A random-field ferromagnet on the honeycomb lattice, repeating every 24 sites

The infinite honeycomb lattice consists of the integer points (x, y) with x − y not divisible by 3, with metric R² = x² + xy + y². Spins σ = ±1 have H = −Σ J σσ′ − Σ η σ, with bonds on the pairs at R² = 1. The couplings have periods (4,4) and (−3,6). A cell's sites are a (1,0), b (0,1), c (2,1), d (0,2), e (1,2), f (3,2), g (−1,3), h (1,3), i (2,3), j (4,3), k (−1,4), l (0,4), m (2,4), n (3,4), o (−2,5), p (0,5), q (1,5), r (3,5), s (−1,6), t (1,6), u (2,6), v (0,7), w (2,7), x (1,8). Two letters name a bond, which may cross into the next cell. Unless listed, J = 1 and η = 0.

Sample 1: η = −1 on g, h, k, o, r, u, x; η = 1 on b, c, i, m, v; η = −2 on j, l, s; η = 2 on f, q; η = −3 on e; η = 3 on a, n.
Sample 2: η = −1 on f, k, n, q; η = 1 on b, j; η = 2 on l, r; η = −3 on c, i, m; η = 3 on v.
Sample 3: η = −1 on a, t, v, w; η = 1 on l; η = −2 on c, d, f, r, u; η = 2 on b, e, g, h, j, k, s; η = −3 on m, x.
Sample 4: η = −1 on c, t; η = 1 on d, e, f, j, k, p, q, r; η = −2 on o, u; η = 2 on b, h, i, m, n; η = −3 on x; η = 3 on s, v.

Bound each sample's ground-state energy per cell, E₀, over all configurations of the infinite lattice.

Per cell, E = −S + 2W, where S is the sum of the strengths |J| and |η|, and W is that sum over the broken (positive) terms. A path of bonds between opposite fields, written [a…b], must break a bond or an end's field. If such paths are weighted so that those through each term add to at most its strength, their total weight is at most W. Those tried here repeat no letter and have at most 6 terms.

Sample 1 has S = 67. Its shortest candidates have 3 terms ([ao], [as], [br], [ce], [cs], [fx], [hi], [jn], [nr]), and the best weights give W ≥ 7. Breaking ao, as, fx, hi, jn, c, r in every cell (a single letter is a field) would pay for these, but gives [bdg] no break. Allowing up to 4, 5, 6 terms (36, 88, 200 candidates) gives 11, 11, 12.
The certificate puts weight 1 on [ao], [as], [cs], [fx], [hi], [jn], [abr], [bde], [ecv], [lpq], [nru], [gwutq]. So E₀ ≥ −67 + 2·12 = −43.
Setting σ = +1 only on a, f, i, m, n, q, t, v breaks ab, ao, as, cv, fx, hi, jn, nr, pq, tu, b, c, so W = 12 and E₀ = −43. The shortest paths proved 58% of W. A ground state can break terms with spare strength only at zero density, and here these are dg, eh, fi, fv, gk, hl, im, jo, jx, kl, ko, mn, mq, ps, tv, wx, e, f, j, k, l, m, n.

Sample 2 has S = 58. Its shortest candidates have 3 terms ([cv], [fv], [jn], [kl], [nr]), and the best weights give W ≥ 4. Breaking cv, fv, kl, n in every cell would pay for these, but gives [fxj] no break. Allowing up to 4, 5, 6 terms (14, 32, 68 candidates) gives 7, 8, 9.
The certificate puts weight 1 on [cv], [fv], [jn], [kl], [ihl], [mnr], [qtv], [basc], [cedbr]. So E₀ ≥ −58 + 2·9 = −40.
Setting σ = +1 only on v breaks cv, fv, tv, b, j, l, r, so W = 9 and E₀ = −40. The shortest paths proved 44% of W. Strength is spare on ao, dg, eh, fi, fx, gk, gw, im, jo, jx, ko, lp, mq, pq, ps, ru, tu, uw, wx, i, m.

Sample 3 has S = 71. Its shortest candidates have 3 terms ([ab], [as], [bd], [br], [ce], [cs], [de], [dg], [gw], [jx]), and the best weights give W ≥ 8. Breaking br, ce, cs, gw, jx, a, d in every cell would pay for these, but gives [fih] no break. Allowing up to 4, 5 terms (27, 75 candidates) gives 10, 11.
The certificate puts weight 1 on [ab], [br], [cs], [ce], [dg], [de], [gw], [jx], [fih], [jnm], [spqt]. So E₀ ≥ −71 + 2·11 = −49.
Setting σ = −1 only on c, f, i, m, n, q, r, t, u, v, w, x breaks br, ce, cs, gw, hi, jn, jx, pq, a, d, so W = 11 and E₀ = −49. The shortest paths proved 73% of W.

Sample 4 has S = 69. Its shortest candidates have 3 terms ([ce], [cs], [cv], [fx], [jo], [jx], [ko], [qt], [ru], [tv]), and the best weights give W ≥ 6. Breaking fx, ko, ru, c, j, t in every cell would pay for these, but gives [bao] no break. Allowing up to 4, 5 terms (28, 69 candidates) gives 8, 9.
The certificate puts weight 1 on [ce], [fx], [jx], [ko], [ru], [tv], [bao], [qtu], [dgwx]. So E₀ ≥ −69 + 2·9 = −51.
Setting σ = +1 on the whole cell breaks c, o, t, u, x, so W = 9 and E₀ = −51. The shortest paths proved 67% of W.

All this took 0.1 s, with the cell's paths already listed.